The curvature of the energy in N for atoms coupled to cavities on an open chain of four sites

The bonds ⟨ij⟩ are 1–2, 2–3, 3–4. N bosonic excitations hop by −Σ t(bᵢ†bⱼ + bⱼ†bᵢ). On sites 1 and 4 a two-level atom holds at most one, at energy δ, and elsewhere a cavity holds any number, at energy 0. With E(N) the lowest eigenvalue, is G = E(N + 1) + E(N − 1) − 2E(N) positive?
  N = 2; t = 2 on 2–3 and 3 elsewhere; δ = 1

Bounds are rounded outwards (lower ones down, upper ones up). Percentages come from the rounded numbers as printed.

Take N = 1. Use the symmetric wavefunction ψ of the N positions, labelled by the sites' occupations. A hop from a site with n bosons then carries a factor n. No off-diagonal element is positive, so by Perron–Frobenius some ground state is nonnegative and has every symmetry. Up to the site permutation (1 4)(2 3), the amplitudes (with their weights) are ψ₁ on 1000 (2), ψ₂ on 0100 (2). The weight w counts the configurations that share an amplitude, times N!/Π nᵢ!. H is symmetric for the squared norm Σ wψ², and ⟨H⟩ = Σ wψ(Hψ)/Σ wψ². On the amplitudes, H acts as
  (Hψ)₁ = ψ₁ − 3ψ₂
  (Hψ)₂ = −3ψ₁ − 2ψ₂
For any positive ψ, the lowest level is a weighted average of the entry-by-entry ratios Hψ/ψ, as the overlap of ψ with that nonnegative ground state shows. So the least ratio is a lower bound (Barta), while ⟨H⟩ is an upper bound. ψ = (13, 21) gives Hψ = (−50, −81), with ratios of about −3.85, −3.86. The least gives E(1) ≥ −27/7 ≥ −3.8572, and ⟨H⟩ = (−1300 − 3402)/(338 + 882) = −2351/610 ≤ −3.8540.

Take N = 2. The amplitudes (with their weights) are ψ₁ on 1100 (4), ψ₂ on 1010 (4), ψ₃ on 1001 (2), ψ₄ on 0200 (2), ψ₅ on 0110 (2). Now
  (Hψ)₁ = ψ₁ − 2ψ₂ − 3ψ₄
  (Hψ)₂ = −2ψ₁ + ψ₂ − 3ψ₃ − 3ψ₅
  (Hψ)₃ = −6ψ₂ + 2ψ₃
  (Hψ)₄ = −6ψ₁ − 4ψ₅
  (Hψ)₅ = −6ψ₂ − 4ψ₄
ψ = (14, 18, 12, 27, 29) gives Hψ = (−103, −133, −84, −200, −216), with ratios of about −7.36, −7.39, −7, −7.41, −7.45. The least gives E(2) ≥ −216/29 ≥ −7.4483, and ⟨H⟩ = (−5768 − 9576 − 2016 − 10800 − 12528)/(784 + 1296 + 288 + 1458 + 1682) ≤ −7.3870.

Take N = 3. The amplitudes (with their weights) are ψ₁ on 1200 (6), ψ₂ on 1110 (12), ψ₃ on 1101 (12), ψ₄ on 1020 (6), ψ₅ on 0300 (2), ψ₆ on 0210 (6). Now
  (Hψ)₁ = ψ₁ − 4ψ₂ − 3ψ₅
  (Hψ)₂ = −2ψ₁ + ψ₂ − 3ψ₃ − 2ψ₄ − 3ψ₆
  (Hψ)₃ = −3ψ₂ − 3ψ₄
  (Hψ)₄ = −4ψ₂ − 6ψ₃ + ψ₄ − 3ψ₆
  (Hψ)₅ = −9ψ₁ − 6ψ₆
  (Hψ)₆ = −6ψ₂ − 3ψ₄ − 2ψ₅ − 4ψ₆
ψ = (16, 20, 12, 23, 36, 39) gives Hψ = (−172, −211, −129, −246, −378, −417), with ratios of about −10.75, −10.55, −10.75, −10.70, −10.5, −10.69. The least gives E(3) ≥ −43/4 = −10.75, and ⟨H⟩ = (−16512 − 50640 − 18576 − 33948 − 27216 − 97578)/(1536 + 4800 + 1728 + 3174 + 2592 + 9126) ≤ −10.6495.

Hence G ≥ −10.75 − 3.8572 − 2·(−7.387) = 0.1668 and G ≤ −10.6495 − 3.854 − 2·(−7.4483) = 0.3931, a range of 83% of the uncertified numerical value 0.272. So G > 0, and at any chemical potential μ strictly between −3.5298 and −3.363, E − μN is lower at N = 2 than at 1 or 3.